OHe⁹⁺ at a bond length of 0.8: a short moment bootstrap, with its complete proof

An electron moves around two fixed nuclei on the z axis: A, of charge 8, at z = −0.4, and B, of charge 2, at z = 0.4. Its distances are a from A and b from B. E is the ground-state energy. In atomic units, without the constant Coulomb energy between A and B,
  H = −∇²/2 + V, with V = −8/a − 2/b.
A large variational calculation gives E ≈ −34.5061 (computed), and the continuum starts at 0. The task is to bound E from both sides without a basis set, by a proof that can be checked by hand.

Use the prolate spheroidal coordinates λ = 5(a + b)/4 and μ = 5(a − b)/4, and let p = λ² − μ², so that λ ≥ 1, −1 ≤ μ ≤ 1 and V = 15μ/p − 25λ/p. The lowest state is unique and has no nodes, so it is a function of λ and μ. With Δ = ∇²,
  |∇λ|² = 25(λ² − 1)/(4p), |∇μ|² = 25(1 − μ²)/(4p), ∇λ·∇μ = 0, Δλ = 25λ/(2p), Δμ = −25μ/(2p).

Let ψ be the lowest state, ⟨X⟩ the mean of X with weight |ψ|², and g = ∇ ln ψ. For any function f, ⟨f(H − E)⟩ = 0, which after integrating by parts reads
  ⟨f|g|²/2 + f(V − E) − Δf/4⟩ = 0.
For any vector field Y, integrating by parts gives
  ⟨Y·g + div Y/2⟩ = 0,
where div(h∇v) = ∇h·∇v + hΔv. Here Y and ∇f must stay bounded near the charges, have no jumps, and grow at most like a power, so that no boundary term is left. The bootstrap keeps a few of these identities, forgets that they come from a wave function, and allows any probability distribution of the configuration and of g that satisfies them. The bound is the lowest energy of any allowed distribution. An identity that this distribution already satisfies can't improve it alone. One that it violates may not either, if other distributions tie with it. To prove a bound, add the identities with multipliers, so that f and Y become sums. Completing the square in g gives
  ⟨f(V − E) − Δf/4 + div Y/2 − |Y|²/(2f)⟩ ≤ 0, provided that f ≥ 0.
So if the function in these brackets is nowhere negative with E₀ in place of E, then (E − E₀)⟨f⟩ ≥ 0, and E ≥ E₀. “Proved” means that this was verified rigorously for all configurations by Bernstein subdivision. Proved bounds are rounded outwards, the window comes from the printed bounds, and its percentage is rounded up. Limits are for ε → 0⁺, and a vanishing probability can still add to a mean that is large there. The distributions are rounded, so they meet even the kept identities only to within about 3% of their terms.

Each round scans a list of 18 simple identities for single additions, taking each f with its matching Y. It also looks for groups, by adding all the identities up to some degree and, if they gain, dropping the least useful in turn. It sets aside additions that gain too little, are numerically doubtful, or would bring more than 6 new identities or 12 in all. Of the rest it keeps the one with the largest estimate of ln(old gap/new gap)/(n + 1), even if another has a better bound. Here n is the number of identities added, and the gap is to the computed E. Any other additions shown are picked afterwards, and only if their bounds are worse and don't nearly tie. The tests on the distributions also come afterwards, and play no part in the choice.

Start with (1) and (2):
  (1) f = 1: ⟨|g|²⟩/2 + 15⟨μ/p⟩ − 25⟨λ/p⟩ − E = 0.
  (2) Y = ∇λ: ⟨∇λ·g⟩ + 25⟨λ/p⟩/4 = 0.
With f = 1 and Y = 6.4∇λ, E ≥ −128 is proved.
The allowed distribution with the lowest energy is about this one (computed), which no wave function has:
  probability 1 at λ = 1/ε + 1, μ = 0 (far away, in the midplane), with g = −6.4∇λ
  probability 13ε at λ = 1, μ = ε − 1 (at A), with g = −6.4∇λ

Round 1. Some of the candidate identities, tested on this distribution with E = −128:
  (3) Y = ∇μ: ⟨∇μ·g⟩ − 25⟨μ/p⟩/4 = 0.
    Here the left side is 0 + 40.6 ≈ 40.6.
  (4) Y = μ∇μ: ⟨μ∇μ·g⟩ + 25⟨1/p⟩/8 − 75⟨μ²/p⟩/8 = 0.
    Here the left side is 0 + 20.3 − 60.9 ≈ −40.6.
  (5) Y = λ∇μ: ⟨λ∇μ·g⟩ − 25⟨λμ/p⟩/4 = 0.
    Here the left side is 0 + 40.6 ≈ 40.6.
Adding identities to those kept so far would give (computed):
  (3): E ≥ −50
  (4): E ≥ −39
  (5): E ≥ −68
  (3) and (4): E ≥ −36
Keep (3) and (4). With f = 1 and Y = 3.28∇λ + (2.45 − 0.78μ)∇μ, E ≥ −35.53 is proved.
The allowed distribution with the lowest energy is about this one (computed), which no wave function has:
  probability 0.962 at λ = 1.164, μ = −0.86 (0.12 from A), with g = −3.28∇λ − 3.12∇μ
  probability 0.038 at λ = 1.16, μ = 1 (on the axis, 0.064 from B), with g = −3.28∇λ − 1.67∇μ

Round 2. Some of the candidate identities, tested on this distribution with E = −35.53:
  (6) f = μ: ⟨μ|g|²⟩/2 + 25⟨μ/p⟩/8 − 25⟨λμ/p⟩ + 15⟨μ²/p⟩ − E⟨μ⟩ = 0.
    Here the left side is −25.4 − 3.9 + 35.9 + 19.0 − 28.0 ≈ −2.4.
  (7) Y = μ∇λ: ⟨μ∇λ·g⟩ + 25⟨λμ/p⟩/4 = 0.
    Here the left side is 9.00 − 8.98 ≈ 0.02.
  (8) f = λ: ⟨λ|g|²⟩/2 − 25⟨λ/p⟩/8 − 25⟨λ²/p⟩ + 15⟨λμ/p⟩ − E⟨λ⟩ = 0.
    Here the left side is 37.6 − 6.1 − 56.7 − 21.6 + 41.4 ≈ −5.4.
  (9) Y = λ∇λ: ⟨λ∇λ·g⟩ + 75⟨λ²/p⟩/8 − 25⟨1/p⟩/8 = 0.
    Here the left side is −14.1 + 21.2 − 5.2 ≈ 1.9.
  (10) Y = μ²∇μ: ⟨μ²∇μ·g⟩ + 25⟨μ/p⟩/4 − 25⟨μ³/p⟩/2 = 0.
    Here the left side is −5.9 − 7.7 + 11.1 ≈ −2.5.
  (5) as above.
    Here the left side is −9.24 + 8.98 ≈ −0.26.
Adding identities to those kept so far would give (computed):
  (6) and (7): E ≥ −34.74
  (8) and (9): no gain (meaning under about 1% of what is left to gain)
  (10): E ≥ −34.71
  (7): no gain
  (5): no gain
Keep (10). The optimum is near f = 1 and Y = 3.23∇λ + (2.77 − 0.777μ − 0.371μ²)∇μ.
The search goes on, and adds identities in two more rounds. A short proof is then sought for each round in turn, from the last back, and this is the latest round that gives one. The best bound proved along the way, by Bernstein subdivision, is E ≥ −34.533, with f = 1 − 0.0035λ − 0.432μ + 0.007λ² − 0.2705μ² and Y = (3.1514 + 0.1λ − 1.4μ − 0.9μ²)∇λ + (2.7734 − 1.978μ − 0.987μ²)∇μ.

No short proof is found for E₀ = −34.73, so settle for E₀ = −34.8. Try larger and larger scales for the multipliers, rounding them to whole numbers one at a time and optimizing the rest again. The shortest proof found has f = 45 and Y = 146∇λ + (125 − 35μ − 17μ²)∇μ. Then
  Δf = 0
  div Y = −25(35 − 292λ + 284μ − 105μ² − 68μ³)/(4p)
  |Y|² = 133225(λ² − 1)/p + 25(1 − μ²)(125 − 35μ − 17μ²)²/(4p)
  U = f(V − E₀) − Δf/4 + div Y/2 = 0.125(12528p − 25(35 + 68λ + 68μ − 105μ² − 68μ³))/p
No term of f is negative, so it remains to show that 2fU ≥ |Y|². Multiply by D = 4(λ² − μ²), which is positive:
  2DU = −875 − 1700λ − 1700μ + 12528λ² − 9903μ² + 1700μ³
  D|Y|² = −142275 − 218750μ + 532900λ² − 466250μ² + 248500μ³ + 82850μ⁴ − 29750μ⁵ − 7225μ⁶
  N = D(2fU − |Y|²) = 102900 − 76500λ + 142250μ + 30860λ² + 20615μ² − 172000μ³ − 82850μ⁴ + 29750μ⁵ + 7225μ⁶
N/(Df²) is lowest near λ = 1.3, μ = −1, so try simple squares, including some that are small there, along with factors that can't be negative in any configuration, and choose among them by linear programming:
  N = 60(1 − μ²)(189 + μ²)(5 + 7μ)²/7 + 1914(5 − 4λ)² + 1500(1 − μ)(1 − μ²)(2 + 3μ)² + 5(1 − μ²)(119 + 743μ² + 1092μ⁴)/7 + 8425(1 + μ)²(1 − μ²)² + 40 + 60λ + 236λ²
In the final forms, every term is a product of squares and of factors that are nonnegative in the allowed ranges, so N ≥ 0 everywhere, and E ≥ −34.8.

For an upper bound, try ψ = P exp(−S), with S = αλ and P a polynomial. With the parameters optimized (computed), a constant polynomial gives −18.173. Add up to three more terms, one at a time, for as long as each closes at least 5% of the gap to the computed E and leaves the working short.
For the first of them, 10 candidates are tried. The best, and a few of those that do clearly worse, would give:
  λ: −18.175
  μ: −25.889
  λ³: −18.174
  λ²μ²: −19.668
Keep μ.
The other nine are tried for the next term, and are listed in the same way:
  λ²: −25.889
  μ²: −31.525
  μ³: −26.527
  λ²μ²: −30.652
  λ³: −25.889
Keep μ².
The other eight are tried for the next term, and are listed in the same way:
  λ: −31.525
  λ²μ²: −31.525
  μ³: −33.855
Keep μ³.

Take S = 13λ/4 and P = 1 − 3μ + 9μ² − 8μ³. By the variational principle E ≤ ⟨WP² + |∇P|²/2⟩/⟨P²⟩, where ⟨X⟩ is now the mean of X with weight exp(−2S). Here
  W = V + ΔS/2 − |∇S|²/2 = 5(845 − 120λ + 384μ − 845λ²)/(128p)
  P² = 1 − 6μ + 27μ² − 70μ³ + 129μ⁴ − 144μ⁵ + 64μ⁶
  |∇P|²/2 = 225(1 − 12μ + 51μ² − 84μ³ + 12μ⁴ + 96μ⁵ − 64μ⁶)/(8p)
The volume element is proportional to λ² − μ², with μ from −1 to 1 and λ from 1 to ∞. Every integrand is then a polynomial times exp(−kλ), and the integrals Aₙ of λⁿ exp(−kλ) obey Aₙ = A₀ + nAₙ₋₁/k.
With the exact means, ⟨P²⟩ ≈ 28.9968 and ⟨WP² + |∇P|²/2⟩ ≈ −980.447, which proves E ≤ −33.812.

Together, −34.8 ≤ E ≤ −33.812, a window of 0.988. The continuum starts at 0, so the state is bound, and the window is at most 3.0% of its binding energy.